A Delsarte–Yudin test of the cross-polytope in 7 dimensions as a ground state of 1/(r² + 1) on S⁶

N = 14 classical particles lie on the unit sphere in ℝ⁷, and r is the chord between two. The energy E sums 1/(r² + 1) over all 91 pairs, and E₀ is its minimum. The candidate is the vectors in ℝ⁷ with 1 entry ±1 and any others 0, normalized.

The bounds from lower degrees are rounded down.

A vector that shares j nonzero positions with a given one, i of them with the opposite sign, can be chosen in C(1, j) C(j, i) C(6, 1 − j) 2^(1 − j) ways, and the inner product is j − 2i.

With t = x·y = 1 − r²/2, a pair has f(t) = 1/(3 − 2t). The zonal polynomials of S⁶ are P₁ = t, P₂ = (7t² − 1)/6, P₃ = (3t³ − t)/2, P₄ = (33t⁴ − 18t² + 1)/16, … Decimals are calculated from unrounded values, and then rounded.
t | partners n | f | P₂ | P₃ | P₄
−1 | 1 | 1/5 | 1 | −1 | 1
0 | 12 | 1/3 | −1/6 | 0 | 1/16
So E/N = ½ Σ n f = 21/10. The candidate's structure factors S_k = 1 + Σ n P_k are S₁ = 0, S₂ = 0, S₃ = 0, S₄ = 11/4, so it's a 3-design. Any configuration's S_k are sums of squares, and for h = Σ c_k P_k,
2E/N = 14c₀ − h(1) + Σ n (f − h) + Σ_(k≥1) c_k S_k.
A bound needs h ≤ f and c₁, c₂, … ≥ 0.

Equality needs h to touch f at each of the candidate's values of t, tangentially except at −1. That takes degree 2, which the design's strength covers. The divided differences of f at −1, 0, 0 are
order 0: 1/5, 1/3, 1/3
order 1: 2/15, 2/9
order 2: 4/45
Newton's products expand as
t + 1 = 1 + P₁
(t + 1)t = 1/7 + P₁ + (6/7) P₂
So h = 109/315 + (2/9) P₁ + (8/105) P₂. The slack f − h = (4/45)(t + 1)t²/(3/2 − t) is nonnegative on [−1, 1).

Hence E₀/N ≥ (14c₀ − h(1))/2 = (14 × 109/315 − 29/45)/2. Both slack sums vanish exactly on the candidate, so it is a ground state, and E₀/N = 2.100000 exactly. Newton's products have no negative coefficient on P₁, P₂, …, so the proof works for every f with nonnegative derivatives: the candidate is universally optimal in Cohn and Kumar's sense.

Lower degrees give 2.060 (degree 1, contacts at −0.077).